Fermions at fillings 1/3, 3/7 and 3/4 of the lowest Landau level, with V₁ = 1 and V₃ = 0.5

Spin-polarized fermions on the infinite plane are confined to the lowest Landau level, with ν particles per flux quantum. A pair with relative angular momentum m costs Vₘ, with V₁ = 1 and V₃ = 0.5, and all others zero. We bound e, the least energy per particle, in this projected model.

Bounds are rounded outwards: lower ones down, and upper ones (the trial states' energies) up. Gaps and percentages come from the printed numbers.

The guiding centres Rⱼ have a structure factor s = ⟨|Σⱼ exp(ik·Rⱼ)|²⟩/N ≥ 0, averaged over angles and without the mean density's peak. Write x = k² and [f] = ∫s f exp(−x/2) dx. A particle has on average aₘ = 2ν − 2(−1)ᵐ + [Lₘ] ≥ 0 partners of relative angular momentum m, with Laguerre's Lₘ(x). The statistics make aₘ = 0 for even m. Pairs of holes can't be negative in number either, so aₘ ≥ 8 − 4/ν for odd m. With U = L₁ + 0.5L₃ = 3/2 − (5/2)x + (3/4)x² − (1/12)x³, e = ½ΣVₘaₘ = 1.5ν + 1.5 + [U]/2. Since s ≥ 0, any W ≤ U has [W] ≤ [U]. A certificate is a W whose moment the constraints bound from below. Interval arithmetic proves each inequality for all x > 0.

Those are the pair constraints. For three-fermion operators O, ⟨O†O + OO†⟩ ≥ 0 gives matrix conditions on the same unknowns. T2 is for a pair with odd m and a hole with angular momentum j about it, up to some m + j. Its diagonal is aₘ/4 + [ψ] ≥ 1, where ψ = 2(i!/(i + l)!) xˡ Lᵢ⁽ˡ⁾(x)² exp(−x/2), i = min(m, j) and l = |m − j|. T1 is for three particles, up to some total angular momentum, and starts with 3a₁ + a₃ ≥ 16 − 16/(3ν).

ν = 1/3. Use T2 for m = 1 and j = 2, with ψ = x(2 − x)² exp(−x/2). The optimum with pair constraints alone violates it, with a₁/4 + [ψ] = 0.767.
W = −1.83L₀ + 0.229L₁ − 0.953L₂ − 0.187L₄ − 0.001L₆ + 0.84ψ = −2.742 + 2.431x − 2.09x²/2 + 0.768x³/6 − 0.202x⁴/24 + 0.006x⁵/120 − 0.001x⁶/720 + 0.84ψ ≤ U

x | 0.5 | 1 | 2.1 | 3.7 | 7 | 9.7 | 15
U | 0.427 | −0.333 | −1.214 | −1.704 | −7.833 | −28.24 | −149
W | −1.036 | −0.727 | −1.216 | −1.704 | −8.118 | −28.26 | −172

So [W] = −5.56 + 5.484ν + 0.019a₁ + 0.84(a₁/4 + [ψ] − 1), and e ≥ 2 − 1.866 = 0.134.

ν = 3/7. Use T2 for m = 1 and j = 2, with ψ = x(2 − x)² exp(−x/2). The optimum with pair constraints alone violates it, with a₁/4 + [ψ] = 0.694.
W = −0.005L₀ + 0.9995L₁ − 0.003L₂ + 0.499L₃ − 0.001L₄ + 0.002ψ = 1.4895 − 2.4865x + 1.488x²/2 − 0.495x³/6 − 0.001x⁴/24 + 0.002ψ ≤ U

x | 0.5 | 1 | 1.7 | 3.8 | 7.4 | 10 | 15
U | 0.427 | −0.333 | −0.992 | −1.743 | −9.699 | −31.83 | −149
W | 0.424 | −0.334 | −0.993 | −1.748 | −9.714 | −31.88 | −149

So [W] = −1087/350 + 0.166a₃ + 0.002(a₁/4 + [ψ] − 1) + 0.333(3a₁ + a₃ − 32/9), and e ≥ 15/7 − 1087/700 = 0.59.

ν = 3/4. Take W = U.

So [W] = −1.25 + (a₁ − 8/3) + 0.5(a₃ − 8/3), and e ≥ 2.625 − 0.625 = 2.

Upper bounds come from Hartree–Fock states. Uniform occupation gives 2νΣVₘ, and each density wave adds its direct energy less its exchange. Laughlin's 1/p state has aₘ = 0 for m < p, so its energy is at most the largest that the constraints then allow. One crystal that converged poorly, and one with nearly the same aₘ as another, are left out.

State | ν = 1/3 | ν = 3/7 | ν = 3/4
uniform occupation | 1.000 | 1.286 | 2.250
stripes | 0.553 (period 4.6) | 0.885 (period 4.6) | 2.100 (period 4.6)
triangular Wigner crystal | 0.491 | 0.924 | 2.056 (of holes)
triangular crystal of 2-particle bubbles | 0.614 | 0.878 | 2.170 (of holes)
Laughlin fluid | 0.831 (1/3) | – | –
triangular crystal of 3-particle bubbles | – | 1.046 | –
domains of Laughlin's 1/3 and 2/3 | – | 1.313 | –

Optimized lower bounds follow, first from the pair constraints up to a given m, and last with one group of them left out.

Constraints | ν = 1/3 | ν = 3/7 | ν = 3/4 | Time
m ≤ 3 | 0 | 0 | 2.000 | <0.01 s
m ≤ 5 | 0 | 0.389 | 2.000 | 0.02 s
m ≤ 7 | 0 | 0.389 | 2.000 | 0.03 s
m ≤ 11 | 0.043 | 0.426 | 2.000 | 0.05 s
m ≤ 15 | 0.060 | 0.436 | 2.000 | 0.07 s
m ≤ 19 | 0.061 | 0.437 | 2.000 | 0.09 s
pairs and T1 to 15 | 0.061 | 0.592 | 2.000 | 0.2 s
pairs and T2 to 4 | 0.151 | 0.555 | 2.000 | 0.08 s
pairs and T2 to 10 | 0.246 | 0.635 | 2.000 | 0.3 s
pairs and T1 to 15 and T2 to 16 | 0.289 | 0.676 | 2.000 | 1.1 s
m ≤ 19 without aₘ ≥ 0 | −0.016 | 0.415 | 1.999 | –
m ≤ 19 without hole pairs | – | – | 1.869 | –

With gaps relative to the best trial energy:
At ν = 1/3, 0.289 ≤ e ≤ 0.491 (41%); T1 and T2 close 53% of the gap that pairs leave.
At ν = 3/7, 0.676 ≤ e ≤ 0.878 (23%); T1 and T2 close 54% of the gap that pairs leave.
At ν = 3/4, 2.000 ≤ e ≤ 2.056 (2.7%); T1 and T2 add nothing visible to the pair constraints.

The first amplitudes at the relaxations' optima are uncertified, and 0 means under 0.0005.

m | 1 | 3 | 5 | 7
ν = 1/3: aₘ with pair constraints | 0.12 | 0 | 5.11 | 1.18
with T1 and T2 | 0.54 | 0.07 | 3.21 | 1.32
in the best trial state | 0.28 | 1.40 | 2.08 | 1.51
ν = 3/7: aₘ with pair constraints | 0.88 | 0 | 5.19 | 1.67
with T1 and T2 | 1.04 | 0.63 | 3.32 | 1.70
in the best trial state | 1.21 | 1.09 | 1.88 | 2.21
ν = 3/4: aₘ with pair constraints | 2.67 | 2.67 | 3.74 | 3.10
in the best trial state | 2.69 | 2.84 | 3.14 | 3.26